Moment hierarchy for a compass–Heisenberg-type model on the Cairo pentagonal lattice, K = (−1, −1), J = 0.1

Spins 1/2 with Pauli matrices σ = (X, Y, Z) sit on the infinite Cairo pentagonal lattice (the dual of the tiling 3².4.3.4). Its 2D cell has six sites (A1, A2, B1 to B4), and B4(1,−1) is B4 shifted by (1,−1) cells. Each cell's ten bonds form two symmetry classes:
class 1, K₁ = −1: x-bonds A1–B3, A1–B4(1,−1), A2–B1(0,1), A2–B2; y-bonds A1–B1, A1–B2(1,0), A2–B3, A2–B4 (making a connected net)
class 2, K₂ = −1: z-bonds B1–B2, B3–B4(1,0) (making dimers)
H = Σ K σᵞᵢσᵞⱼ + J Σ σᵢ·σⱼ counts each bond once, with J = 0.1. Here γ is the bond's own axis. Bound the ground-state energy per site, e.

Bounds and proved ranges are rounded outwards (lower ends down, upper ends up). Gaps and percentages come from the printed numbers.

Let k₁, k₂ be the means of ⟨σᵞσᵞ⟩ over each class and c₁, c₂ those of ⟨σ·σ⟩ over each class. Then e = −(4/3)k₁ − (1/3)k₂ + (2/15)c₁ + (1/30)c₂. A symmetry that permutes the bonds' axes permutes X, Y and Z with them, by a rotation that includes time reversal if the permutation is odd. One bond is diagonal in Bell states, with levels 0.7, 1.1, −0.9, −0.9. Term by term, e ≥ −(5/3) × 0.9 = −1.5000.

Any state bounds e from above. These repeat a unit along the given cell vectors, perhaps with commuting or disjoint gates on top, so that interval arithmetic can evaluate them on the infinite lattice.
optimized unit | repeated by | e ≤
twelve unentangled spins | (1,1) (1,−1) | −0.6370
six spins with 10 commuting gates exp(−iθSᶻSᶻ), one a bond, in local axes | (1,0) (0,1) | −0.7832
one 14-site and one 10-site cluster | (2,0) (0,2) | −0.7594
one 12-site cluster joined by three 4-site gates | (1,0) (0,2) | −0.8003

The matrix ⟨P†Q⟩ over any list of operators is positive semidefinite in every state. A ground state averaged over symmetries keeps its energy, so entries can be equated under translations and 8 point operations, and many vanish or coincide by spin symmetries and time reversal. Optimizing over the remaining entries, or moments, is a semidefinite program, whose dual certificate is verified in interval arithmetic. Lists are centred on A1 and B1, with 1 included, and reach is the sum of an operator's sites' distances from the centre, in bonds. For example, with A1, B3, B1, B4(1,−1) as sites 0 to 3, the matrix's real part includes
P \ Q | X₀ | X₁ | X₂ | iZ₀Y₂ | iZ₀Y₃
X₀ | 1 | k₁ | ⟨X₀X₂⟩ | k₁ | ⟨X₀X₂⟩
X₁ | k₁ | 1 | ⟨X₁X₂⟩ | 0 | 0
X₂ | ⟨X₀X₂⟩ | ⟨X₁X₂⟩ | 1 | −⟨Z₀Z₂⟩ | 0
iZ₀Y₂ | k₁ | 0 | −⟨Z₀Z₂⟩ | 1 | ⟨X₁X₂⟩
iZ₀Y₃ | ⟨X₀X₂⟩ | 0 | 0 | ⟨X₁X₂⟩ | 1

rung | operators added (how many at each centre) | moments | e ≥ | relative gap to −0.8003 | uncertified k₁, k₂, c₁, c₂ | seconds
1 | X, Y, Z to reach 1 (15+12); H's own bond strings to reach 1 (12+9) | 16 | −0.9546 | 19% | 0.66, 0.35, 0.36, −0.10 | <0.1
2 | X, Y, Z to reach 2 (39+36); H's own bond strings to reach 4 (48+42) | 277 | −0.9536 | 19% | 0.66, 0.36, 0.37, −0.11 | <0.1
3 | other Pauli strings on bonds to reach 1 (24+18) | 277 | −0.9012 | 13% | 0.61, 0.47, 0.45, 0.19 | 0.1
4 | products of spins two steps apart to reach 2 (126+99) | 976 | −0.8896 | 11% | 0.59, 0.51, 0.47, 0.22 | 0.5
5 | three-spin products to reach 2 (162+81) | 976 | −0.8808 | 10% | 0.59, 0.49, 0.49, 0.26 | 0.6
6 | X, Y, Z to reach 3 (75+72); H's own bond strings to reach 8 (168+159); other Pauli strings on bonds to reach 5 (168+156); products of spins two steps apart to reach 3 (198+153); three-spin products to reach 3 (378+297) | 6667 | −0.8486 | 6.0% | 0.58, 0.44, 0.45, 0.25 | 70
Three-spin products live on connected triples.

Starting from rung 5's −0.8808, each group of operators is either dropped or extended by one shell, and the extensions' gains were used to choose rung 6:
operators | e ≥ if dropped | next reach (how many) | moments | e ≥ if extended
X, Y, Z | −0.8808 | 3 (75+72) | 1603 | −0.8774
H's own bond strings | −0.8865 | 5 (84+78) | 1695 | −0.8652
other Pauli strings on bonds | −0.8808 | 3 (72+66) | 1482 | −0.8734
products of spins two steps apart | −0.8910 | 3 (198+153) | 1561 | −0.8792
three-spin products | −0.8896 | 3 (378+297) | 1482 | −0.8565
Dropping products of spins two steps apart costs most, 0.0102 or 13% of that rung's gap. Of the extensions that were run, that of three-spin products gains most, 0.0243 or 30% of that rung's gap. Adding other Pauli strings on bonds gained 0.0524 at first, but none of that is lost by dropping them now.

Rung 6 raises the −1.5000 found by hand to −0.8486, with a separate certificate that isn't printed. So −0.8486 ≤ e ≤ −0.8003, which is 0.1633 to 0.2116 below the unentangled state's −0.6370. Diagonalizing 12 sites with periods (1,1) (1,−1) gives an uncertified −0.8237. Minimizing and maximizing a mean under rung 5 and e ≤ −0.8003 bounds it too.
symmetry-averaged mean | rung 6, uncertified | best trial state | proved range
k₁ | 0.577 | 0.539 | 0.442 to 0.633
k₂ | 0.442 | 0.434 | 0.018 to 0.757
c₁ | 0.446 | 0.269 | not run
c₂ | 0.252 | 0.828 | ≥ −0.886

At other values of J, rung 5 and a state with commuting gates, its repeating unit and angles chosen afresh for each row, give these bounds, beside the rung's uncertified means:
J | e ≥ | e ≤ | relative gap | k₁ | k₂ | c₁ | c₂
−0.5 | −1.6564 | −1.5995 | 3.6% | 0.59 | 0.30 | 0.92 | 0.93
−0.3 | −1.3563 | −1.2879 | 5.3% | 0.59 | 0.37 | 0.87 | 0.89
−0.1 | −1.0782 | −0.9878 | 9.2% | 0.59 | 0.48 | 0.76 | 0.82
0.3 | −0.7550 | −0.6862 | 10% | 0.55 | 0.50 | 0.30 | 0.19
0.5 | −0.8334 | −0.8333 | 0.012% | 0.00 | 1.00 | −1.00 | 1.00
0.9 | −1.4235 | −1.3415 | 6.1% | −0.27 | −0.07 | −1.26 | −0.98